Which excitation classes a density-matrix bound needs: chloramine (H₂NCl), (6e, 6o)

The model geometry is Cs, with these bond lengths in Å: N–Cl 1.75; each N–H 1.02. Angles: H1–N–H2 105°, H1–N–Cl 104°. H is the Coulomb Hamiltonian of 6 electrons in the 6 natural orbitals of a ¹A′ CASSCF/cc-pVDZ solution, with 10 inner orbitals (8 a′, 2 a″) kept full. This finite model is defined by its integrals in double precision, and its lower bounds say nothing about the continuum.

Orbitals (Cs labels; main atomic weights):
1 (a′): σ(N–H); N 2p 55%, H 1s 33%
2 (a″): σ(N–H); N 2p 60%, H 1s 38%
3 (a′): σ(N–Cl); Cl 3p 52%, N 2p 45%
4 (a′): σ*(N–Cl); Cl 3p 42%, N 2p 40%
5 (a′): σ*(N–H); H 1s 52%, N 2p 20%, non-valence 12%
6 (a″): σ*(N–H); H 1s 58%, N 2p 33%

The determinant Φ with occupations |222000⟩ lies at −515.0709 hartree. E is H's lowest singlet eigenvalue, in millihartree (mEh) from there, and −E will be called the correlation energy. If operators are sorted by whether each index is filled or empty in Φ, which classes tighten the lower bound?

Energy bounds are rounded outwards (lower ones down, upper ones up). The gaps and percentages that follow come from the printed numbers.

⟨H⟩ is linear in the one- and two-electron density matrices (the moments), so its minimum under conditions that every state obeys is a lower bound, here certified in interval arithmetic. The minimizing moments are called the optimum. With annihilators a, occupations n = a†a and their total N, ⟨B†B⟩ ≥ 0 for any linear combination B of monomials aa (D), a†a† (Q) or a†a (G). For aaa (T1) or a†aa (T2), the three-electron terms cancel in ⟨B†B + BB†⟩ ≥ 0. The moments are spin-invariant, and obey the sum rules ⟨X(N − 6)⟩ = ⟨XS_z⟩ = 0 for X = 1 or a†a.

Full CI (95 ¹A′ functions) gives a state Ψ with the leading weights |222000⟩ 0.958, |220200⟩ 0.016, |112011⟩ 0.0073, |202002⟩ 0.0046, |022020⟩ 0.0042, |211101⟩ 0.0034 and occupations 1.978, 1.977, 1.960, 0.040, 0.023, 0.022. Ψ proves E ≤ −81.3060 and is numerically exact, so a lower bound's gap to that is its own slack. DQG gives E ≥ −85.51 in 0.08 s, a gap of 4.204 mEh, or 5.2% of the correlation energy.

Write o for an annihilator on the filled orbitals 1, 2 and 3, and v for one on the empty 4, 5 and 6. The column Φ has ⟨B†B⟩, or ⟨B†B + BB†⟩, in Φ for a monomial B on distinct spin orbitals. Moments are uncertified. Barring one class of monomials from the B of DQG gives:
class | monomials | Φ | E ≥ without it | factor on the gap
oo (D) | C(6,2) = 15 | 1 | −88.00 | ×1.59
ov (D) | 6×6 = 36 | 0 | −85.70 | ×1.05
vv (D) | C(6,2) = 15 | 0 | −88.03 | ×1.60
o†o† (Q) | C(6,2) = 15 | 0 | −87.87 | ×1.56
o†v† (Q) | 6×6 = 36 | 0 | −85.63 | ×1.03
v†v† (Q) | C(6,2) = 15 | 1 | −87.87 | ×1.56
o†o (G) | 6×6 = 36 | 0 | −93.15 | ×2.82
o†v (G) | 6×6 = 36 | 0 | −379 | ×70.8
v†o (G) | 6×6 = 36 | 1 | −379 | ×70.8
v†v (G) | 6×6 = 36 | 0 | −93.05 | ×2.79

Without vv, the optimum violates D, for example on orbitals 3 [σ(N–Cl)], 4 [σ*(N–Cl)] and 5 [σ*(N–H)]. Take B₁ = a₃↓a₃↑, B₂ = a₄↓a₄↑ and B₃ = a₅↓a₅↑.
rounded mean of | Ψ | optimum
B₁†B₁ = n₃↑n₃↓ | 0.977 | 0.976
B₂†B₂ = n₄↑n₄↓ | 0.016 | 0.018
B₃†B₃ = n₅↑n₅↓ | 0.006 | 0.004
B₁†B₂ = a†₃↑a†₃↓a₄↓a₄↑ | −0.125 | −0.134
B₁†B₃ = a†₃↑a†₃↓a₅↓a₅↑ | −0.005 | −0.023
B₂†B₃ = a†₄↑a†₄↓a₅↓a₅↑ | 0.002 | −0.007
For B = B₁ + 5B₂ + 4B₃, the last column gives ⟨B†B⟩ = 0.976 + 25×0.018 + 16×0.004 − 10×0.134 − 8×0.023 − 40×0.007 = −0.314, against 0.263 in Ψ.

Without o†o†, the optimum violates Q, for example on orbitals 1 [σ(N–H)], 3 [σ(N–Cl)] and 4 [σ*(N–Cl)]. Take B₁ = a†₄↑a†₄↓, B₂ = a†₃↑a†₃↓ and B₃ = a†₁↑a†₁↓.
rounded mean of | Ψ | optimum
B₁†B₁ = (1−n₄↑)(1−n₄↓) = 1 − n₄↑ − n₄↓ + n₄↑n₄↓ | 0.976 | 0.976
B₂†B₂ = (1−n₃↑)(1−n₃↓) = 1 − n₃↑ − n₃↓ + n₃↑n₃↓ | 0.016 | 0.017
B₃†B₃ = (1−n₁↑)(1−n₁↓) = 1 − n₁↑ − n₁↓ + n₁↑n₁↓ | 0.005 | 0.004
B₁†B₂ = a₄↓a₄↑a†₃↑a†₃↓ = a†₃↑a†₃↓a₄↓a₄↑ | −0.125 | −0.133
B₁†B₃ = a₄↓a₄↑a†₁↑a†₁↓ = a†₁↑a†₁↓a₄↓a₄↑ | −0.014 | −0.041
B₂†B₃ = a₃↓a₃↑a†₁↑a†₁↓ = a†₁↑a†₁↓a₃↓a₃↑ | 0.002 | −0.006
For B = B₁ + 4B₂ + 3B₃, the last column gives ⟨B†B⟩ = 0.976 + 16×0.017 + 9×0.004 − 8×0.133 − 6×0.041 − 24×0.006 = −0.170, against 0.241 in Ψ.

Without o†v, the optimum violates G, for example on orbitals 1, 2 [σ(N–H)], 3 [σ(N–Cl)], 4 [σ*(N–Cl)] and 5, 6 [σ*(N–H)]. Take B₁ = a†₆↑a₂↑, B₂ = a†₄↑a₃↑ and B₃ = a†₁↑a₅↑.
rounded mean of | Ψ | optimum
B₁†B₁ = n₂↑(1−n₆↑) = n₂↑ − n₂↑n₆↑ | 0.987 | 0.935
B₂†B₂ = n₃↑(1−n₄↑) = n₃↑ − n₃↑n₄↑ | 0.979 | 0.934
B₃†B₃ = (1−n₁↑)n₅↑ = n₅↑ − n₁↑n₅↑ | 0.009 | 0.065
B₁†B₂ = a†₂↑a₆↑a†₄↑a₃↑ = −a†₂↑a†₄↑a₆↑a₃↑ | 0.009 | 0.001
B₁†B₃ = a†₂↑a₆↑a†₁↑a₅↑ = a†₁↑a†₂↑a₆↑a₅↑ | −0.020 | −0.244
B₂†B₃ = a†₃↑a₄↑a†₁↑a₅↑ = −a†₁↑a†₃↑a₅↑a₄↑ | −0.020 | −0.246
For B = B₁ + B₂ + 3B₃, the last column gives ⟨B†B⟩ = 0.935 + 0.934 + 9×0.065 + 2×0.001 − 6×0.244 − 6×0.246 = −0.484, against 1.825 in Ψ.

Now add one three-index class to DQG. An eigenvalue is the least value of a condition's mean square over B with coefficients of norm 1, here at the DQG optimum (– if above −10⁻⁵).
class | monomials | Φ | eigenvalue | E ≥ | gap closed
ooo (T1) | C(6,3) = 20 | 1 | – | −85.51 | 0%
oov (T1) | C(6,2)×6 = 90 | 0 | −0.0028 | −83.291 | 53%
ovv (T1) | 6×C(6,2) = 90 | 0 | −0.0030 | −83.51 | 48%
vvv (T1) | C(6,3) = 20 | 1 | – | −85.51 | 0%
o†oo (T2) | 6×C(6,2) = 90 | 0 | – | −85.51 | 0%
o†ov (T2) | 6×6×6 = 216 | 0 | −0.0020 | −83.38 | 51%
o†vv (T2) | 6×C(6,2) = 90 | 1 | – | −85.51 | 0%
v†oo (T2) | 6×C(6,2) = 90 | 1 | – | −85.51 | 0%
v†ov (T2) | 6×6×6 = 216 | 0 | −0.0027 | −83.36 | 51%
v†vv (T2) | 6×C(6,2) = 90 | 0 | – | −85.51 | 0%

Within oov, the DQG optimum violates T1, for example on orbitals 1, 2 [σ(N–H)] and 5 [σ*(N–H)]. Take B₁ = a₅↑a₂↓a₂↑ and B₂ = a₅↑a₁↓a₁↑ (braces are anticommutators).
rounded mean of | Ψ | DQG
{B₁†, B₁} = n₂↑n₂↓n₅↑ + (1−n₂↑)(1−n₂↓)(1−n₅↑) = 1 − n₂↑ − n₂↓ − n₅↑ + n₂↑n₂↓ + n₂↑n₅↑ + n₂↓n₅↑ | 0.0111 | 0.0112
{B₂†, B₂} = n₁↑n₁↓n₅↑ + (1−n₁↑)(1−n₁↓)(1−n₅↑) | 0.0018 | 0.0004
{B₁†, B₂} = [n₅↑ + (1−n₅↑)]a†₂↑a†₂↓a₁↓a₁↑ = a†₂↑a†₂↓a₁↓a₁↑ | 0.0036 | 0.0044
In the last column the cross term's size exceeds the Cauchy–Schwarz limit √(0.0112×0.0004) = 0.0021. For B = B₁ − 2B₂, ⟨B†B + BB†⟩ = 0.0112 + 4×0.0004 − 4×0.0044 = −0.0048, against 0.0039 in Ψ. Alone, this 2×2 block gives E ≥ −85.48, closing 0.7% of the gap.

Two classes in the same B also bring their cross terms. The best six of the 21 pairs within T1 or T2:
pair | their separate shares | E ≥ | gap closed
o†oo with v†ov | 0% and 51% | −82.762 | 65%
o†ov with v†vv | 51% and 0% | −82.784 | 65%
o†ov with v†ov | 51% and 51% | −82.811 | 64%
o†vv with v†ov | 0% and 51% | −82.869 | 63%
oov with ovv | 53% and 48% | −82.890 | 62%
oov with vvv | 53% and 0% | −82.970 | 60%

Across o†oo and v†ov, the DQG optimum violates T2, for example on orbitals 1, 2 [σ(N–H)] and 5, 6 [σ*(N–H)]. Take B₁ = a†₁↓a₂↑a₁↑ and B₂ = a†₆↓a₅↑a₁↑.
rounded mean of | Ψ | DQG
{B₁†, B₁} = n₁↑(1−n₁↓)n₂↑ + (1−n₁↑)n₁↓(1−n₂↑) = n₁↓ − n₁↑n₁↓ + n₁↑n₂↑ − n₁↓n₂↑ | 0.0025 | 0.0020
{B₂†, B₂} = n₁↑n₅↑(1−n₆↓) + (1−n₁↑)(1−n₅↑)n₆↓ | 0.0018 | −0.0002
{B₁†, B₂} = [n₁↑ + (1−n₁↑)]a†₂↑a†₆↓a₅↑a₁↓ = a†₂↑a†₆↓a₅↑a₁↓ | 0.0010 | 0.0016
The last column's −0.0002 for B₂ is already impossible, and the cross term makes it worse. For B = B₁ − B₂, ⟨B†B + BB†⟩ = 0.0020 − 0.0002 − 2×0.0016 = −0.0014, against 0.0023 in Ψ. Alone, this 2×2 block gives E ≥ −85.48, closing 0.7% of the gap.

Across o†ov and v†vv, the DQG optimum violates T2, for example on orbitals 2 [σ(N–H)], 3 [σ(N–Cl)], 4 [σ*(N–Cl)] and 6 [σ*(N–H)]. Take B₁ = a†₄↓a₆↑a₄↑ and B₂ = a†₂↓a₄↑a₃↑.
rounded mean of | Ψ | DQG
{B₁†, B₁} = n₄↑(1−n₄↓)n₆↑ + (1−n₄↑)n₄↓(1−n₆↑) = n₄↓ − n₄↑n₄↓ + n₄↑n₆↑ − n₄↓n₆↑ | 0.0028 | 0.0017
{B₂†, B₂} = (1−n₂↓)n₃↑n₄↑ + n₂↓(1−n₃↑)(1−n₄↑) | 0.0006 | −0.0003
{B₁†, B₂} = −[n₄↑ + (1−n₄↑)]a†₂↓a†₆↑a₄↓a₃↑ = −a†₂↓a†₆↑a₄↓a₃↑ | −0.0003 | −0.0013
The last column's −0.0003 for B₂ is already impossible, and the cross term makes it worse. For B = B₁ + B₂, ⟨B†B + BB†⟩ = 0.0017 − 0.0003 − 2×0.0013 = −0.0012, against 0.0028 in Ψ. Alone, this 2×2 block gives E ≥ −85.48, closing 0.7% of the gap.

From the best pair, classes are added according to the eigenvalue that they expose at the last optimum.
added | eigenvalue | spin-adapted operators | E ≥ | gap over −E | DQG gap closed | seconds
o†oo, v†ov | −0.0043 | 117 | −82.762 | 1.8% | 65% | 0.2
o†ov | −0.00086 | 198 | −82.492 | 1.5% | 72% | 0.3
o†vv | −0.00066 | 234 | −81.891 | 0.72% | 86% | 0.4
v†oo | −0.00024 | 270 | −81.630 | 0.40% | 92% | 0.4
v†vv | −0.00013 | 306 | −81.5046 | 0.24% | 95% | 0.6
ooo, oov, ovv, vvv | not calculated | 396 | −81.5032 | 0.24% | 95% | 0.6

With 30% of the operators, o†oo and v†ov bring 69% of what all of T1 and T2 bring.